Density-matrix bounds for HOCHS as the orbital space grows

The model geometry is planar Cs, with these bond lengths in Å: C–S 1.62; C–O 1.32; C–H1 1.09; O–H2 0.97. Angles: S–C–O 126°, H1–C–O 110°, H2–O–C 108°. Dihedral: S–C–O–H2 0°. H(M) is the Coulomb Hamiltonian of 8 electrons in the 4 highest filled orbitals of restricted Hartree–Fock/cc-pVDZ and the first M − 4 of their MP2 natural virtual orbitals, with 12 inner orbitals (11 a′, 1 a″) kept full. This finite model is defined by its integrals in double precision, and its lower bounds say nothing about the continuum.

Orbitals (Cs labels; main atomic weights; outer means beyond the valence shells):
1 (a″): π(C–O); O 2p 78%, C 2p 20%
2 (a′): σ(C–S); S 3p 39%, C 2p 20%, O 2p 17%
3 (a″): mixed π; S 3p 69%, C 2p 17%
4 (a′): S 3p
5 (a″): π*(C–S, C–O); C 2p 58%, S 3p 27%
6 (a′): σ*(C–S); S 3p 40%, C 2p 18%, non-valence 20%
7 (a′): partly outer
8 (a″), 9 (a′): outer S d
10 (a″): outer
11 (a′): outer S p
12 (a″): outer

E(M) is its lowest singlet eigenvalue, in millihartree (mEh) from the Hartree–Fock determinant Φ, at −511.4194 hartree. How tight are the lower bounds at M = 5, 6, 7, 9, 10, 11 and 12, and does a bound for one space hold in the next?

Energy bounds are rounded outwards (lower ones down, upper ones up), and the tabulated MP2, CCSD and CCSD(T) energies towards E. The gaps and percentages that follow come from the printed numbers, and are rounded up where marked ≤.

⟨H⟩ is linear in the one- and two-electron density matrices (the moments), so its minimum under conditions that every state obeys is a lower bound, here certified in interval arithmetic. The minimizing moments are called the optimum. With annihilators a, occupations n = a†a and their total N, ⟨B†B⟩ ≥ 0 for any linear combination B of monomials aa (D), a†a† (Q) or a†a (G). For aaa (T1) or a†aa (T2), the three-electron terms cancel in ⟨B†B + BB†⟩ ≥ 0. The moments are spin-invariant, and obey the sum rules ⟨X(N − 8)⟩ = ⟨XS_z⟩ = 0 for X = 1 or a†a.

The MP2 occupations of orbitals 5 to 12 are 0.040, 0.019, 0.015, 0.0093, 0.0092, 0.0065, 0.0058, 0.0048. Full CI gives the trial states Ψ, which are numerically exact.
M | determinants | totally symmetric singlet functions | distinct moments | E ≤
5 | C(5,4)² = 25 | 9 | 106 | −19.2082
6 | C(6,4)² = 225 | 57 | 201 | −36.4266
7 | C(7,4)² = 1,225 | 254 | 353 | −53.3414
9 | C(9,4)² = 15,876 | 2,676 | 906 | −80.53
10 | C(10,4)² = 44,100 | 6,980 | 1,355 | −89.91
11 | C(11,4)² = 108,900 | 16,410 | 1,957 | −96.07
12 | C(12,4)² = 245,025 | 35,505 | 2,742 | −107.18

Lower bounds, each with its gap over the correlation energy −E(M) and its seconds (– was not run):
M | DQ | DQG | DQG+T1 | DQG+T1+T2
5 | −19.2083 (≤ 0.00053%, 0.03) | −19.2083 (≤ 0.00053%, 0.06) | −19.2083 (≤ 0.00053%, 0.1) | −19.2083 (≤ 0.00053%, 0.3)
6 | −108.9 (199%, 0.06) | −37.929 (4.1%, 0.1) | −36.998 (1.6%, 0.2) | −36.4534 (0.074%, 0.9)
7 | −279 (423%, 0.1) | −57.48 (7.8%, 0.3) | −54.892 (2.9%, 0.4) | −53.4719 (0.24%, 2.7)
9 | −430 (434%, 1.0) | −92.45 (15%, 1.7) | −86.90 (7.9%, 2.8) | –
10 | −475 (428%, 2.0) | −104.20 (16%, 3.0) | −97.86 (8.8%, 8.2) | –
11 | −519 (440%, 5.9) | −112.09 (17%, 8.2) | −106.16 (11%, 16) | –
12 | −560 (422%, 12) | −122.61 (14%, 15) | – | –
At M = 5 there are only two holes, for which Q is exact.

At M = 6 (moments are uncertified), the DQG optimum violates T1, for example on orbitals 2 [σ(C–S)], 4 [S 3p] and 6 [σ*(C–S)]. Take B₁ = a₄↓a₄↑a₂↑ and B₂ = a₆↓a₆↑a₂↑ (braces are anticommutators).
rounded mean of | Ψ | DQG
{B₁†, B₁} = n₂↑n₄↑n₄↓ + (1−n₂↑)(1−n₄↑)(1−n₄↓) = 1 − n₂↑ − n₄↑ − n₄↓ + n₂↑n₄↑ + n₂↑n₄↓ + n₄↑n₄↓ | 0.9897 | 0.9907
{B₂†, B₂} = n₂↑n₆↑n₆↓ + (1−n₂↑)(1−n₆↑)(1−n₆↓) | 0.0027 | 0.0012
{B₁†, B₂} = [n₂↑ + (1−n₂↑)]a†₄↑a†₄↓a₆↓a₆↑ = a†₄↑a†₄↓a₆↓a₆↑ | −0.0356 | −0.0458
In the last column the cross term's size exceeds the Cauchy–Schwarz limit √(0.9907×0.0012) = 0.0345. For B = B₁ + 16B₂, ⟨B†B + BB†⟩ = 0.9907 + 256×0.0012 − 32×0.0458 = −0.1677, against 0.5417 in Ψ. Alone, this 2×2 block gives E ≥ −37.844, closing 5.7% of the gap.

At M = 6, the DQG optimum violates T2, for example on orbitals 2 [σ(C–S)], 3 [mixed π], 5 [π*(C–S, C–O)] and 6 [σ*(C–S)]. Take B₁ = a†₆↓a₆↑a₅↓ and B₂ = a†₃↑a₆↑a₂↑.
rounded mean of | Ψ | DQG
{B₁†, B₁} = n₅↓n₆↑(1−n₆↓) + (1−n₅↓)(1−n₆↑)n₆↓ = n₆↓ + n₅↓n₆↑ − n₅↓n₆↓ − n₆↑n₆↓ | 0.0049 | 0.0040
{B₂†, B₂} = n₂↑(1−n₃↑)n₆↑ + (1−n₂↑)n₃↑(1−n₆↑) | 0.0015 | 0.0003
{B₁†, B₂} = [n₆↑ + (1−n₆↑)]a†₃↑a†₅↓a₆↓a₂↑ = a†₃↑a†₅↓a₆↓a₂↑ | −0.0025 | −0.0034
In the last column the cross term's size exceeds the Cauchy–Schwarz limit √(0.0040×0.0003) = 0.0011. For B = B₁ + B₂, ⟨B†B + BB†⟩ = 0.0040 + 0.0003 − 2×0.0034 = −0.0025, against 0.0014 in Ψ. Alone, this 2×2 block gives E ≥ −37.565, closing 24% of the gap.

At M = 7, the DQG optimum violates T1, for example on orbitals 4 [S 3p], 6 [σ*(C–S)] and 7 [partly outer]. Take B₁ = a₇↑a₆↓a₆↑ and B₂ = a₇↑a₄↓a₄↑.
rounded mean of | Ψ | DQG
{B₁†, B₁} = n₆↑n₆↓n₇↑ + (1−n₆↑)(1−n₆↓)(1−n₇↑) = 1 − n₆↑ − n₆↓ − n₇↑ + n₆↑n₆↓ + n₆↑n₇↑ + n₆↓n₇↑ | 0.9779 | 0.9804
{B₂†, B₂} = n₄↑n₄↓n₇↑ + (1−n₄↑)(1−n₄↓)(1−n₇↑) | 0.0022 | 0.0001
{B₁†, B₂} = [n₇↑ + (1−n₇↑)]a†₆↑a†₆↓a₄↓a₄↑ = a†₆↑a†₆↓a₄↓a₄↑ | −0.0339 | −0.0439
In the last column the cross term's size exceeds the Cauchy–Schwarz limit √(0.9804×0.0001) = 0.0099. For B = B₁ + 14B₂, ⟨B†B + BB†⟩ = 0.9804 + 196×0.0001 − 28×0.0439 = −0.2292, against 0.4599 in Ψ. Alone, this 2×2 block gives E ≥ −57.31, closing 4.1% of the gap.

At M = 7, the DQG optimum violates T2, for example on orbitals 2 [σ(C–S)], 3 [mixed π], 5 [π*(C–S, C–O)] and 6 [σ*(C–S)]. Take B₁ = a†₂↓a₅↓a₂↑ and B₂ = a†₃↑a₆↑a₂↑.
rounded mean of | Ψ | DQG
{B₁†, B₁} = n₂↑(1−n₂↓)n₅↓ + (1−n₂↑)n₂↓(1−n₅↓) = n₂↓ − n₂↑n₂↓ + n₂↑n₅↓ − n₂↓n₅↓ | 0.0064 | 0.0061
{B₂†, B₂} = n₂↑(1−n₃↑)n₆↑ + (1−n₂↑)n₃↑(1−n₆↑) | 0.0023 | −0.0002
{B₁†, B₂} = −[n₂↑ + (1−n₂↑)]a†₃↑a†₅↓a₆↑a₂↓ = −a†₃↑a†₅↓a₆↑a₂↓ | −0.0022 | −0.0043
The last column's −0.0002 for B₂ is already impossible, and the cross term makes it worse. For B = B₁ + 2B₂, ⟨B†B + BB†⟩ = 0.0061 − 4×0.0002 − 4×0.0043 = −0.0119, against 0.0068 in Ψ. Alone, this 2×2 block gives E ≥ −57.26, closing 5.3% of the gap.

The best bounds enclose the fall in E at each step. The last two columns name the first trial state that lies below the smaller space's lower bound.
step | at least | at most | undercuts DQG | undercuts DQ
5 → 6 | −19.2083 − (−36.4266) = 17.2183 | −19.2082 − (−36.4534) = 17.2452 | M = 6 | M = 6
6 → 7 | −36.4534 − (−53.3414) = 16.888 | −36.4266 − (−53.4719) = 17.0453 | M = 7 | none here
7 → 9 | −53.4719 − (−80.53) = 27.0581 | −53.3414 − (−86.90) = 33.5586 | M = 9 | none here
9 → 10 | −86.90 − (−89.91) = 3.01 | −80.53 − (−97.86) = 17.33 | M = 11 | none here
10 → 11 | −97.86 − (−96.07) = −1.79, but 0 since the spaces are nested | −89.91 − (−106.16) = 16.25 | M = 12 | none here
11 → 12 | −106.16 − (−107.18) = 1.02 | −96.07 − (−122.61) = 26.54 | none here | none here
So a bound does not carry over: the best one for M = 5, 6, 7, 9 or 11 is provably false in the next space.

Floating-point approximations, and the side of E(M) on which the bounds put them:
M | MP2 | CCSD | CCSD(T)
5 | −12.2 above | −19.2083 undecided | −19.2083 undecided
6 | −28.0 above | −36.20 above | −36.300 above
7 | −45.6 above | −52.79 above | −53.07 above
9 | −70.0 above | −79.51 above | −80.18 above
10 | −77.9 above | −88.67 above | −89.53 above
11 | −83.3 above | −94.56 above | −95.65 above
12 | −91.8 above | −105.47 above | −106.72 above
With all 40 virtual orbitals, MP2 gives −135.2.